Order of two Bloch levels at k = (1, 0) in a centred rectangular lattice with plane group c2mm

A particle in the infinite continuum has H = −∇² + V, with

V = −3 C₁ − 1.5 C₂
C₁ = cos x cos y
C₂ = cos 2x

The coordinates are the phases bᵢ·r of the conventional cell's reciprocal basis, so ∇² = ∂x² + 2∂y², with energies in units of ħ²b₁²/2m. Reciprocal vectors G = (h, j) have integer entries with h + j even, and |G|² = h² + 2j².

At Bloch vector k = (1, 0), sector A is even under (x, y) → (−x, y) and (x, −y). Sector B is even under (x, −y), and odd under (−x, y). Bound their lowest levels, E_A and E_B, and Δ = E_B − E_A.

Bounds are rounded outwards (lower ones down, upper ones up). Percentages and bounds on Δ come from the printed numbers.

Term by term, V ≥ v = −(3×1 + 1.5×1) = −4.5.

Sector A has symmetrized waves of kinetic energy 1, 2, 6, …, of which five are needed.

function | kinetic energy t | mean square
f₁ = cos x | 1 | 1/2
f₂ = cos y | 2 | 1/2
f₃ = cos 2x cos y | 6 | 1/4
f₄ = cos 3x | 9 | 1/2
f₅ = cos x cos 2y | 9 | 1/4

C₁f₁ = (1/2) f₂ + (1/2) f₃
C₂f₁ = (1/2) f₁ + (1/2) f₄
Vf₁ = −0.75 f₁ − 1.5 f₂ − 1.5 f₃ − 0.75 f₄
C₁f₂ = (1/2) f₁ + (1/2) f₅
C₂f₂ = f₃
Vf₂ = −1.5 f₁ − 1.5 f₃ − 1.5 f₅

So f₁ has energy θ = 1 − 0.75 = 0.25, and squared couplings (after normalization) w₂ = 1.5² = 2.25, w₃ = 1.5²/2 = 1.125 and w₄ = 0.75² = 0.5625. Orthogonal to f₁ and f₂, H ≥ t + v ≥ 6 − 4.5 = 1.5. So E = −1.46 is a lower bound if the Schur complement of H − E on f₁ and f₂ is nonnegative. Each other function lowers that by at most the product of its couplings over t + v − E, which leaves 1/2 × [[a, b], [b, c]], with
a = 1.71 − 1.125/2.96 − 0.5625/5.96 ≥ 1.235
c = 3.46 − 1.125/2.96 − 1.125/5.96 ≥ 2.891
|b| = |−1.5 − 1.125/2.96| ≤ 1.881
As a > 0 and ac ≥ b², E_A ≥ −1.46. From above, f₁ + u f₂ has energy (0.25 − 3 u + 2 u²)/(1 + u²), and u = 0.57 gives E_A ≤ −0.61.

Sector B starts at t = 1, 6, 9, …, of which six are needed.

function | t | mean square
g₁ = sin x | 1 | 1/2
g₂ = sin 2x cos y | 6 | 1/4
g₃ = sin 3x | 9 | 1/2
g₄ = sin x cos 2y | 9 | 1/4
g₅ = sin 3x cos 2y | 17 | 1/4
g₆ = sin 4x cos y | 18 | 1/4

C₁g₁ = (1/2) g₂
C₂g₁ = −(1/2) g₁ + (1/2) g₃
Vg₁ = 0.75 g₁ − 1.5 g₂ − 0.75 g₃
C₁g₂ = (1/4) g₁ + (1/4) g₃ + (1/4) g₄ + (1/4) g₅
C₂g₂ = (1/2) g₆
Vg₂ = −0.75 g₁ − 0.75 g₃ − 0.75 g₄ − 0.75 g₅ − 0.75 g₆

Here θ = 1 + 0.75 = 1.75, and w₂ = 1.5²/2 = 1.125 and w₃ = 0.75² = 0.5625. Keeping g₁ and g₂, with E = 1.17 below 9 − 4.5:
a = 0.58 − 0.5625/3.33 ≥ 0.411
c = 2.415 − 0.84375/3.33 − 0.28125/11.33 − 0.28125/12.33 ≥ 2.113
|b| = |−0.75 − 0.5625/3.33| ≤ 0.919
As a > 0 and ac ≥ b², E_B ≥ 1.17. From above, g₁ + u g₂ has energy (1.75 − 1.5 u + 3 u²)/(1 + 0.5 u²), and u = 0.33 gives E_B ≤ 1.51.

So far 1.78 ≤ Δ ≤ 2.97, which already puts A lower. Now let P project on a sector's n functions of least kinetic energy, listed above or not. Ritz's upper bound ignores the rest. Schur's lower bound keeps the couplings to them, but lowers V to −4.5 among them. Aronszajn's lowers W = V + 4.5 ≥ 0 to WP(PWP)⁻¹PW, and also bounds the second level, which Temple's inequality needs.

sector | n | Ritz (upper) | Schur | Aronszajn | Temple | (upper − best lower)/splitting | time
A | 1 | 0.25 | −3.22 | −2.68 | no bound | 122% | 3 ms
A | 3 | −0.91 | −1.15 | −1.10 | −1.30 | 7.9% | 3 ms
A | 8 | −1.04874 | −1.04936 | −1.04932 | −1.05210 | 0.024% | 3 ms
A | 19 | −1.04925006 | −1.04925008 | −1.04925008 | −1.04925029 | 8.3×10⁻⁷% | 3 ms
B | 1 | 1.75 | 0.49 | 0.62 | −0.25 | 47% | 3 ms
B | 4 | 1.370 | 1.355 | 1.356 | 1.332 | 0.58% | 3 ms
B | 10 | 1.358535 | 1.358513 | 1.358513 | 1.358383 | 0.00091% | 3 ms

Hence 2.40776306 ≤ Δ ≤ 2.40778508, and A is lower. Among all the levels at this k (uncertified), E_A is band 1 and E_B is band 2.

First-order perturbation theory gives Δ = 1.5. Second order gives 0.25 − 2.25/1 − 1.125/5 − 0.5625/8 ≈ −2.295 for A, which is provably too low, by about 52% of |Δ|. For B it gives 1.75 − 1.125/5 − 0.5625/8 ≈ 1.455, which is provably too high, by about 4.0% of |Δ|.

Against E_B ≈ 1.35852 (from a more precise calculation), at n = 4 the Ritz value, 1.36903, is 0.01051 too high and the Schur bound, 1.35542, is 0.00310 too low. The omitted part of the state has mean kinetic energy 18 and mean potential −1.2 (uncertified), where the bound assumes −4.5. Giving every omitted function the least of their kinetic energies, 17, makes the Schur bound 1.35419, which multiplies its error by 1.4.